The spinless Salpeter equation for two quarks of mass 0.25 GeV in a Coulomb, logarithmic and linear potential

In the continuum in three dimensions (ħ = c = 1, r in GeV⁻¹), H = 2√(p² + 0.0625) + V(r), with V = −0.25/r + 0.4 ln r + 0.1r. Bound the lowest level E for ℓ = 0, 1 and 3. Gaps are relative to the kinetic energy, without the rest mass.

Bounds are rounded outwards (lower ones down, upper ones up). Gaps and other percentages come from the printed numbers.

Two local substitutes for the root give lower bounds. One is Herbst's inequality, which in the sector ℓ is |p| ≥ C/r with C = 2Γ(ℓ/2 + 1)²/Γ(ℓ/2 + ½)². It's applied after √(p² + 0.0625) ≥ s|p| + 0.25√(1 − s²) for any s in [0, 1]. The other uses that the square root is operator monotone: for any φ(r), 0.0625 + p² ≥ M = 0.0625 + φ′ + (2ℓ + 2)φ/r − φ², so H ≥ V + 2√M if M ≥ 0. From above, the root lies below each tangent (0.0625 + p² + μ²)/(2μ), which gives a Schrödinger operator, and Ritz's method can take it exactly in momentum space. All bounds are proved in interval arithmetic. Brackets show the gap to the best bound on the other side.

For ℓ = 0, where the kinetic energy is about 0.575 (uncertified):
- With C = 2/π and s = 0.86, V + 1.72C/r ≥ 0.8753, with its minimum at r ≈ 1.5, and the mass adds about 0.2551, so E ≥ 1.130 (74%).
- φ = 0.5/r gives M = 0.25/r² + 0.0625 and E ≥ 0.956 (104%), tightest at r ≈ 1.2.
- φ = 0.3/r + 0.19r e^(−0.2r) gives M = 0.21/r² + 0.0625 + 0.456e^(−0.2r) − 0.038r e^(−0.2r) − 0.0361r²e^(−0.4r) and E ≥ 1.386 (29%), tightest at r ≈ 0.95.
- φ = 0.016/r + 0.138r e^(−0.2r) + 2.365/(10 + r) gives M = 0.015744/r² + 0.0625 + 0.409584e^(−0.2r) − 0.0276r e^(−0.2r) + 4.65432/(r(10 + r)) − 0.019044r²e^(−0.4r) − 0.65274r e^(−0.2r)/(10 + r) − 7.958225/(10 + r)² and E ≥ 1.507 (8.0%), tightest at r ≈ 0.99 and 3.5.
- The best φ solves a Klein–Gordon problem: a validated node count shows 0.0625 + p² ≥ max(1.513 − V, 0)²/4, so E ≥ 1.513 (6.9%).
- The nonrelativistic tangent μ = 0.25 adds 0.5 to the level of p²/0.25 + V, at most 1.2975, so E ≤ 1.798 (50%).
- The tangent μ = 0.53 adds about 0.6479 to the level of p²/0.53 + V, at most 0.9785, so E ≤ 1.627 (20%).
- The radial function e^(−0.55r) has ⟨V⟩ ≈ 0.4662 and ⟨p²⟩ = 0.3025, so Jensen's inequality would put its kinetic term below 1.2084. Its momentum density, ∝ p²/(p² + 0.3025)⁴, gives about 1.0881, so E ≤ 1.555 (7.3%).
- Polynomials of 4, 6 and 8 terms times e^(−1.2r) give E ≤ 1.55710, 1.55315 and 1.55296 (1.7 s).
So 1.513 ≤ E ≤ 1.55296, a gap of 6.9%. The last Ritz step gained 0.48% of that.

For ℓ = 1, where the kinetic energy is about 0.648 (uncertified):
- With C = π/2 and s = 0.88, V + 1.76C/r ≥ 1.569, with its minimum at r ≈ 3.4, and the mass adds about 0.2375, so E ≥ 1.806 (42%).
- φ = 1.5/r gives M = 2.25/r² + 0.0625 and E ≥ 1.769 (48%), tightest at r ≈ 3.3.
- φ = 0.1/r + 0.23r e^(−0.2r) gives M = 0.29/r² + 0.0625 + 1.104e^(−0.2r) − 0.046r e^(−0.2r) − 0.0529r²e^(−0.4r) and E ≥ 2.023 (8.4%), tightest at r ≈ 1.1 and 4.8.
- φ = 0.17/r + 0.178r e^(−0.2r) + 10.2r/(400 + r²) gives M = 0.4811/r² + 0.0625 + 0.82948e^(−0.2r) − 0.0356r e^(−0.2r) − 0.031684r²e^(−0.4r) + 47.532/(400 + r²) − 3.6312r²e^(−0.2r)/(400 + r²) − 124.44r²/(400 + r²)² and E ≥ 2.053 (3.8%), tightest at r ≈ 1.8 and 5.0.
- The best φ gives E ≥ 2.062 (2.4%).
- The nonrelativistic tangent μ = 0.25 adds 0.5 to the level of p²/0.25 + V, at most 1.8605, so E ≤ 2.361 (46%).
- The tangent μ = 0.57 adds about 0.6796 to the level of p²/0.57 + V, at most 1.4475, so E ≤ 2.128 (10%).
- The radial function r e^(−0.56r) has ⟨V⟩ ≈ 0.9335 and ⟨p²⟩ = 0.3136, so Jensen's inequality would put its kinetic term below 1.2266. Its momentum density, ∝ p⁴/(p² + 0.3136)⁶, gives about 1.1481, so E ≤ 2.082 (3.1%).
- Polynomials of 4, 6 and 8 terms times r e^(−0.8r) give E ≤ 2.07736, 2.07734 and 2.07734 (1.7 s).
So 2.062 ≤ E ≤ 2.07734, a gap of 2.4%. The last Ritz step gained under 0.1% of that.

For ℓ = 3, where the kinetic energy is about 0.829 (uncertified):
- With C = 9π/8 and s = 0.92, V + 1.84C/r ≥ 2.3583, with its minimum at r ≈ 6.2, and the mass adds about 0.1960, so E ≥ 2.554 (22%).
- φ = 3/r gives M = 12/r² + 0.0625 and E ≥ 2.533 (24%), tightest at r ≈ 6.1.
- φ = 0.2/r + 0.159r e^(−0.1r) gives M = 1.36/r² + 0.0625 + 1.3674e^(−0.1r) − 0.0159r e^(−0.1r) − 0.025281r²e^(−0.2r) and E ≥ 2.720 (1.8%), tightest at r ≈ 2.9 and 7.3.
- φ = 0.37/r + 0.176r e^(−0.1r) − 0.0443r e^(−0.2r) gives M = 2.4531/r² + 0.0625 + 1.45376e^(−0.1r) − 0.0176r e^(−0.1r) − 0.365918e^(−0.2r) + 0.00886r e^(−0.2r) − 0.030976r²e^(−0.2r) + 0.0155936r²e^(−0.3r) − 0.00196249r²e^(−0.4r) and E ≥ 2.7254 (1.1%), tightest at r ≈ 4.3 and 8.0.
- The best φ gives E ≥ 2.7283 (0.75%).
- The nonrelativistic tangent μ = 0.25 adds 0.5 to the level of p²/0.25 + V, at most 2.64261, so E ≤ 3.1427 (50%).
- The tangent μ = 0.67 adds about 0.76328 to the level of p²/0.67 + V, at most 2.00731, so E ≤ 2.7706 (5.1%).
- The radial function r³ e^(−0.65r) has ⟨V⟩ ≈ 1.40299 and ⟨p²⟩ = 0.4225, so Jensen's inequality would put its kinetic term below 1.39284. Its momentum density, ∝ p⁸/(p² + 0.4225)¹⁰, gives about 1.33666, so E ≤ 2.7397 (1.4%).
- Polynomials of 4, 6 and 8 terms times r³ e^(−r) give E ≤ 2.734660, 2.734544 and 2.734541 (1.5 s).
So 2.7283 ≤ E ≤ 2.734541, a gap of 0.75%. The last Ritz step gained under 0.1% of that.

The step from ℓ = 0 to ℓ = 1 is therefore between 0.509 and 0.565 GeV.